Density-matrix bounds for H₂NO⁺ as the orbital space grows

The model geometry is planar C2v, with these bond lengths in Å: N–O 1.16; each N–H 1.06. Angle: H1–N–H2 119°. H(M) is the Coulomb Hamiltonian of 10 electrons in the 5 highest filled orbitals of restricted Hartree–Fock/cc-pVDZ and the first M − 5 of their MP2 natural virtual orbitals, with 3 inner orbitals (3 a₁) kept full. This finite model is defined by its integrals in double precision, and its lower bounds say nothing about the continuum.

Orbitals (C2v labels; main atomic weights; outer means beyond the valence shells):
1 (a₁): σ(N–H); N 2s 33%, N 2p 21%, O 2s 21%
2 (b₂): σ(N–H); N 2p 56%, O 2p 25%
3 (a₁): σ(N–O); O 2p 51%, N 2p 21%
4 (b₁): π(N–O); N 2p 52%, O 2p 47%
5 (b₂): mixed; O 2p 71%, H 1s 17%
6 (b₁): π*(N–O); O 2p 52%, N 2p 46%
7 (a₁): σ*(N–O); N 2p 31%, O 2p 26%, non-valence 20%
8 (b₂): σ*(N–H); H 1s 44%, N 2p 28%, non-valence 26%
9 (a₁): σ*(N–H); H 1s 60%, N 2s 20%, non-valence 13%
10 (b₂), 11 (b₁): outer

E(M) is its lowest singlet eigenvalue, in millihartree (mEh) from the Hartree–Fock determinant Φ, at −130.0824 hartree. How tight are the lower bounds at M = 6, 7, 8, 9, 10 and 11, and does a bound for one space hold in the next?

Energy bounds are rounded outwards (lower ones down, upper ones up), and the tabulated MP2, CCSD and CCSD(T) energies towards E. The gaps and percentages that follow come from the printed numbers, and are rounded up where marked ≤.

⟨H⟩ is linear in the one- and two-electron density matrices (the moments), so its minimum under conditions that every state obeys is a lower bound, here certified in interval arithmetic. The minimizing moments are called the optimum. With annihilators a, occupations n = a†a and their total N, ⟨B†B⟩ ≥ 0 for any linear combination B of monomials aa (D), a†a† (Q) or a†a (G). For aaa (T1) or a†aa (T2), the three-electron terms cancel in ⟨B†B + BB†⟩ ≥ 0. The moments are spin-invariant, and obey the sum rules ⟨X(N − 10)⟩ = ⟨XS_z⟩ = 0 for X = 1 or a†a.

The MP2 occupations of orbitals 6 to 11 are 0.062, 0.023, 0.022, 0.014, 0.012, 0.0061. Full CI gives the trial states Ψ, which are numerically exact.
M | determinants | totally symmetric singlet functions | distinct moments | E ≤
6 | C(6,5)² = 36 | 9 | 120 | −50.4431
7 | C(7,5)² = 441 | 60 | 209 | −80.5579
8 | C(8,5)² = 3,136 | 326 | 337 | −106.525
9 | C(9,5)² = 15,876 | 1,408 | 534 | −132.107
10 | C(10,5)² = 63,504 | 5,068 | 806 | −158.909
11 | C(11,5)² = 213,444 | 15,512 | 1,081 | −170.19

Lower bounds, each with its gap over the correlation energy −E(M) and its seconds (– was not run):
M | DQ | DQG | DQG+T1 | DQG+T1+T2
6 | −50.4432 (≤ 0.00020%, 0.04) | −50.4432 (≤ 0.00020%, 0.08) | −50.4432 (≤ 0.00020%, 0.1) | −50.4432 (≤ 0.00020%, 0.4)
7 | −236.6 (194%, 0.07) | −83.21 (3.3%, 0.1) | −82.555 (2.5%, 0.2) | −80.6320 (0.092%, 1.2)
8 | −583 (447%, 0.1) | −116.05 (8.9%, 0.2) | −112.68 (5.8%, 0.5) | −106.820 (0.28%, 2.6)
9 | −918 (595%, 0.1) | −159.4 (21%, 0.3) | −143.65 (8.7%, 0.6) | −132.750 (0.49%, 5.4)
10 | −1444 (809%, 0.5) | −187.7 (18%, 0.6) | −171.26 (7.8%, 2.0) | −159.659 (0.47%, 15)
11 | −1660 (875%, 0.6) | −204.0 (20%, 1.4) | −185.63 (9.1%, 2.7) | –
At M = 6 there are only two holes, for which Q is exact.

At M = 7 (moments are uncertified), the DQG optimum violates T1, for example on orbitals 3 [σ(N–O)], 4 [π(N–O)], 6 [π*(N–O)] and 7 [σ*(N–O)]. Take B₁ = a₄↓a₄↑a₃↑, B₂ = a₆↓a₆↑a₃↑ and B₃ = a₇↓a₇↑a₃↑ (braces are anticommutators).
rounded mean of | Ψ | DQG
{B₁†, B₁} = n₃↑n₄↑n₄↓ + (1−n₃↑)(1−n₄↑)(1−n₄↓) = 1 − n₃↑ − n₄↑ − n₄↓ + n₃↑n₄↑ + n₃↑n₄↓ + n₄↑n₄↓ | 0.9502 | 0.9486
{B₂†, B₂} = n₃↑n₆↑n₆↓ + (1−n₃↑)(1−n₆↑)(1−n₆↓) | 0.0399 | 0.0418
{B₃†, B₃} = n₃↑n₇↑n₇↓ + (1−n₃↑)(1−n₇↑)(1−n₇↓) | 0.0016 | 0.0010
{B₁†, B₂} = [n₃↑ + (1−n₃↑)]a†₄↑a†₄↓a₆↓a₆↑ = a†₄↑a†₄↓a₆↓a₆↑ | −0.1833 | −0.1884
{B₁†, B₃} = [n₃↑ + (1−n₃↑)]a†₄↑a†₄↓a₇↓a₇↑ = a†₄↑a†₄↓a₇↓a₇↑ | −0.0102 | −0.0150
{B₂†, B₃} = [n₃↑ + (1−n₃↑)]a†₆↑a†₆↓a₇↓a₇↑ = a†₆↑a†₆↓a₇↓a₇↑ | 0.0042 | 0.0058
For B = B₁ + 5B₂ − 9B₃, the last column gives ⟨B†B + BB†⟩ = 0.9486 + 25×0.0418 + 81×0.0010 − 10×0.1884 + 18×0.0150 − 90×0.0058 = −0.0614, against 0.0499 in Ψ. Alone, this 3×3 block gives E ≥ −83.16, closing 1.9% of the gap.

At M = 7, the DQG optimum violates T2, for example on orbitals 3 [σ(N–O)], 4 [π(N–O)], 6 [π*(N–O)] and 7 [σ*(N–O)]. Take B₁ = a†₇↓a₇↑a₄↑ and B₂ = a†₆↓a₇↑a₃↑.
rounded mean of | Ψ | DQG
{B₁†, B₁} = n₄↑n₇↑(1−n₇↓) + (1−n₄↑)(1−n₇↑)n₇↓ = n₇↓ + n₄↑n₇↑ − n₄↑n₇↓ − n₇↑n₇↓ | 0.0061 | 0.0058
{B₂†, B₂} = n₃↑(1−n₆↓)n₇↑ + (1−n₃↑)n₆↓(1−n₇↑) | 0.0017 | 0.0007
{B₁†, B₂} = −[n₇↑ + (1−n₇↑)]a†₄↑a†₆↓a₇↓a₃↑ = −a†₄↑a†₆↓a₇↓a₃↑ | −0.0021 | −0.0030
In the last column the cross term's size exceeds the Cauchy–Schwarz limit √(0.0058×0.0007) = 0.0020. For B = B₁ + 2B₂, ⟨B†B + BB†⟩ = 0.0058 + 4×0.0007 − 4×0.0030 = −0.0034, against 0.0045 in Ψ. Alone, this 2×2 block gives E ≥ −83.17, closing 1.5% of the gap.

At M = 8, the DQG optimum violates T1, for example on orbitals 2 [σ(N–H)], 5 [mixed] and 8 [σ*(N–H)]. Take B₁ = a₅↓a₅↑a₂↑ and B₂ = a₈↓a₈↑a₂↑.
rounded mean of | Ψ | DQG
{B₁†, B₁} = n₂↑n₅↑n₅↓ + (1−n₂↑)(1−n₅↑)(1−n₅↓) = 1 − n₂↑ − n₅↑ − n₅↓ + n₂↑n₅↑ + n₂↑n₅↓ + n₅↑n₅↓ | 0.9880 | 0.9873
{B₂†, B₂} = n₂↑n₈↑n₈↓ + (1−n₂↑)(1−n₈↑)(1−n₈↓) | 0.0027 | 0.0027
{B₁†, B₂} = [n₂↑ + (1−n₂↑)]a†₅↑a†₅↓a₈↓a₈↑ = a†₅↑a†₅↓a₈↓a₈↑ | −0.0468 | −0.0607
In the last column the cross term's size exceeds the Cauchy–Schwarz limit √(0.9873×0.0027) = 0.0516. For B = B₁ + 13B₂, ⟨B†B + BB†⟩ = 0.9873 + 169×0.0027 − 26×0.0607 = −0.1346, against 0.2275 in Ψ. Alone, this 2×2 block gives E ≥ −115.91, closing 1.5% of the gap.

At M = 8, the DQG optimum violates T2, for example on orbitals 2 [σ(N–H)], 3 [σ(N–O)], 5 [mixed], 7 [σ*(N–O)] and 8 [σ*(N–H)]. Take B₁ = a†₃↑a₅↑a₂↑ and B₂ = a†₇↑a₈↑a₅↑.
rounded mean of | Ψ | DQG
{B₁†, B₁} = n₂↑(1−n₃↑)n₅↑ + (1−n₂↑)n₃↑(1−n₅↑) = n₃↑ − n₂↑n₃↑ + n₂↑n₅↑ − n₃↑n₅↑ | 0.0093 | 0.0125
{B₂†, B₂} = n₅↑(1−n₇↑)n₈↑ + (1−n₅↑)n₇↑(1−n₈↑) | 0.0032 | 0.0001
{B₁†, B₂} = −[n₅↑ + (1−n₅↑)]a†₂↑a†₇↑a₈↑a₃↑ = −a†₂↑a†₇↑a₈↑a₃↑ | −0.0039 | −0.0047
In the last column the cross term's size exceeds the Cauchy–Schwarz limit √(0.0125×0.0001) = 0.0011. For B = B₁ + 2B₂, ⟨B†B + BB†⟩ = 0.0125 + 4×0.0001 − 4×0.0047 = −0.0059, against 0.0065 in Ψ. Alone, this 2×2 block gives E ≥ −115.77, closing 2.9% of the gap.

The best bounds enclose the fall in E at each step. The last two columns name the first trial state that lies below the smaller space's lower bound.
step | at least | at most | undercuts DQG | undercuts DQ
6 → 7 | −50.4432 − (−80.5579) = 30.1147 | −50.4431 − (−80.6320) = 30.1889 | M = 7 | M = 7
7 → 8 | −80.6320 − (−106.525) = 25.893 | −80.5579 − (−106.820) = 26.2621 | M = 8 | none here
8 → 9 | −106.820 − (−132.107) = 25.287 | −106.525 − (−132.750) = 26.225 | M = 9 | none here
9 → 10 | −132.750 − (−158.909) = 26.159 | −132.107 − (−159.659) = 27.552 | M = 11 | none here
10 → 11 | −159.659 − (−170.19) = 10.531 | −158.909 − (−185.63) = 26.721 | none here | none here
So a bound does not carry over: the best one for M = 6, 7, 8, 9 or 10 is provably false in the next space.

Floating-point approximations, and the side of E(M) on which the bounds put them:
M | MP2 | CCSD | CCSD(T)
6 | −29.5 above | −50.4432 undecided | −50.4432 undecided
7 | −64.3 above | −79.91 above | −80.25 above
8 | −93.9 above | −105.00 above | −106.01 above
9 | −115.5 above | −130.12 above | −131.39 above
10 | −143.3 above | −156.7 above | −157.89 above
11 | −154.5 above | −167.2 above | −169.16 above
With all 30 virtual orbitals, MP2 gives −280.9.